Quantum Max Cut on a graph with 7 vertices and 7 edges

On 7 qubits, hᵢⱼ = (1 − SWAPᵢⱼ)/2 projects on a singlet. Bound the top eigenvalue λ of Σ hᵢⱼ over the 7 edges 1–2, 2–3, 3–4, 3–5, 3–6, 5–6, 6–7.

Bounds are rounded outwards (lower ones down, upper ones up). Percentages come from the printed bounds, and the share of λ that the matching achieves is rounded down.

Any state's score bounds λ from below. A maximum cut, {1,3,5,7} | {2,4,6}, misses 3–5, and scores 6/2 as a product state. Singlets on the matching 1–2, 3–5, 6–7 leave 1/4 on the other edges, and score 3 + 4/4 = 4.

From above, a star of d edges has Σh ≤ (d+1)/2, so the positive parts of 2⟨h⟩ − 1 form a fractional matching. Its dual, yᵢ + yⱼ ≥ 1 with y = 1 on {1,3,6} (0 elsewhere), gives λ ≤ (7 + 3)/2 = 5.

Squares of Hermitian operators are nonnegative, and expand by h² = h and {hᵢⱼ, hᵢₖ} = (hᵢⱼ + hᵢₖ − hⱼₖ)/2.
  (5 − 4h₁₂ − 2h₂₃)² = 25 − 20h₁₂ − 12h₂₃ − 4h₁₃, weight 12
  (9 − 2(h₂₃ + h₃₆) − 6h₃₄ − 4h₃₅)² = 81 − 20(h₂₃ + h₃₆) − 48h₃₄ − 36h₃₅ − 6(h₂₄ + h₄₆) − 4(h₂₅ + h₅₆) − 2h₂₆ − 12h₄₅, weight 5
  (4 − h₃₆ − 2h₅₆ − 3h₆₇)² = 16 − 4.5h₃₆ − 8h₅₆ − 10.5h₆₇ − h₃₅ − 1.5h₃₇ − 3h₅₇, weight 23
  (3 − 2(h₃₅ + h₃₆ + h₅₆))² = 9 − 6(h₃₅ + h₃₆ + h₅₆), weight 7
The weighted sum is ≥ 0, with constant 12×25 + 5×81 + 23×16 + 7×9 = 1136. Dropping non-edges, each coefficient of −h should reach 245:
  1–2: 12×20 = 240, short by 5
  2–3: 12×12 + 5×20 = 244, short by 1
  3–4: 5×48 = 240, short by 5
  3–5: 5×36 + 23×1 + 7×6 = 245
  3–6: 5×20 + 23×4.5 + 7×6 = 245.5
  5–6: 5×4 + 23×8 + 7×6 = 246
  6–7: 23×10.5 = 241.5, short by 3.5
Since h ≤ 1, λ ≤ (1136 + 14.5)/245 < 4.6960.

Diagonalization certifies 4.47678 ≤ λ ≤ 4.47679. Measured from the lower end, the stars are 12% off and these squares 4.9%. At level k of a hierarchy, a semidefinite program finds the best sum of squares of degree-k polynomials in Paulis or swaps:
  Pauli level 1 (21 moments): λ ≤ 5.8751, 31% off
  swap level 1 (126 moments): λ ≤ 4.4988, 0.49% off
  Pauli level 2 (126 moments): λ ≤ 4.4796, 0.063% off
  swap level 2 (231 moments, 2 s): λ ≤ 4.47679, <0.001% off

Uncertified ⟨h⟩ at swap level 1 (in brackets, the top eigenstate): 0.93 (0.94) on 1–2, 0.49 (0.48) on 2–3, 0.82 (0.84) on 3–4, 0.52 (0.51) on 3–5, 0.32 (0.29) on 3–6, 0.53 (0.54) on 5–6, 0.88 (0.88) on 6–7.

Total spin 7/2 scores 0. For each lower total spin S, the top eigenvalue, and its bound from swap level 1 with ⟨hS²⟩ = S(S+1)⟨h⟩ imposed:
  S = 5/2, irrep [6,1], dimension 7 − 1 = 6: x/2 ≈ 2.591, where x³ − 7x² + 10x − 3 = 0; bound 2.591
  S = 3/2, irrep [5,2], dimension 21 − 7 = 14: 3.788; bound 3.850
  S = 1/2, irrep [4,3], dimension 35 − 21 = 14: 4.477; bound 4.493
Only S = 1/2 has a bound reaching λ.

By the printed squares alone, the matching achieves 4/4.6960 ≥ 85.1% of λ.